Stretching zero-point energy of FCuCl⁻

Consider the 2 bonds of FCuCl⁻, leaving out all other motion: 1 is Cu–F (1.824 Å, a = 1.93 Å⁻¹); 2 is Cu–Cl (2.146 Å, a = 1.61 Å⁻¹). With Δrᵢ a bond's extension and aᵢ its Morse parameter, let xᵢ = aᵢΔrᵢ ∈ ℝ, pᵢ = −i∂/∂xᵢ and yᵢ = 1 − exp(−xᵢ). Wilson's kinetic matrix and B3LYP/def2-TZVPPD force constants, rounded and without couplings under 0.4%, give symmetric matrices g and f. In cm⁻¹, H = p·gp + y·fy, with

p·gp = 4.3p₁² + 1.94p₂² − 1.7p₁p₂,
y·fy = 16100y₁² + 15100y₂² + 1100y₁y₂.

Bound its lowest eigenvalue E. All claims are about this model, not about experiment.

Bounds, including any figure marked "at least" or "at most", are rounded outwards (lower ones down, upper ones up); within lower bounds, ε and d·η/2 are rounded up, and the bonds' energies down. The percentages below come from the printed numbers.

Uncoupled, each bond would be a Morse oscillator with energy √(gᵢᵢfᵢᵢ) − gᵢᵢ/4, in all 262.041 + 170.670 = 432.711. Since |2gᵢⱼpᵢpⱼ| ≤ ε(gᵢᵢpᵢ² + gⱼⱼpⱼ²) for ε = |gᵢⱼ|/√(gᵢᵢgⱼⱼ), and likewise for f, paying for the cross terms leaves the shares (0.705, 0.705) of the gᵢᵢ and (0.964, 0.964) of the fᵢᵢ. So E ≥ 216.15 + 140.75 = 356.9, and with one quantum in bond 2 the next level is at least 636.36.

Completing a square with any vector field F(x) gives p·gp ≥ div F − F·g⁻¹F. Take F = N(y − η) for a matrix N with diagonal d, so that div F = Σdᵢ(1 − yᵢ), and put η = f⁻¹d/2. What remains is a quadratic form, and

E ≥ tr N − d·η/2 whenever f − Nᵀg⁻¹N ⪰ 0.

For N = diag(231.3, 141.1) that matrix has the pivots 2480, 10.0, and E ≥ 372.4 − 1.13. The choice N = √(gf) makes the matrix vanish. Its trace is half the sum of the harmonic frequencies 321.0, 536.0, which before their rounding is at least 428.501. It has d = (260.85, 167.65) and η = (0.00792, 0.00526), whose unrounded values give d·η/2 ≤ 1.475. A rounded version that passes the test exactly is N = [260.85, −24.43; −29.45, 167.65], which gives 427.025.

From above, take the product of exp(−bᵢ(1 − mᵢ)xᵢ + bᵢyᵢ), with b = (61.19, 88.22) and means ⟨y⟩ = m = (0.00799, 0.00538). Its energy is 215.62 (kinetic) + 215.63 (variances) + 1.51 (m·fm). Ritz's method multiplies it by polynomials in y. Each distance below is to the best opposite bound, 427.04084 or 427.04175, relative to the anharmonic correction 1.475.

method | bound | distance | time
N diagonal | ≥ 371.27 | 3780% | 20 ms
N full (4 entries) | ≥ 427.026 | 1.1% | 2 ms
degree 0 (1 function) | ≤ 432.8 | 390% | 10 ms
degree 2 (6 functions) | ≤ 427.15 | 7.4% | 10 ms
degree 4 (15 functions) | ≤ 427.0447 | 0.26% | 10 ms
degree 6 (28 functions) | ≤ 427.04175 | 0.062% | 10 ms

Temple's inequality, with the variance 0.1882 at degree 6 and the next level's bound 636.36, gives E ≥ 427.04084. That beats the full N. So 427.04084 ≤ E ≤ 427.04175 for FCuCl⁻, and the uncoupled value is too high by at least 5.6.

Relative to the diagonal, bonds 1 and 2 are coupled by −0.294 in g and 0.035 in f, and their y's have correlation −0.163 in the Ritz state. Ignoring it costs at most 56 from below (N diagonal) and at most 5.8 from above (a product).

Gaps and ratios use the printed bounds unless stated. Intermediate decimals and uncertified values are each rounded from full precision. The final lower bound is from Temple's inequality. The rounded N that is printed proves less.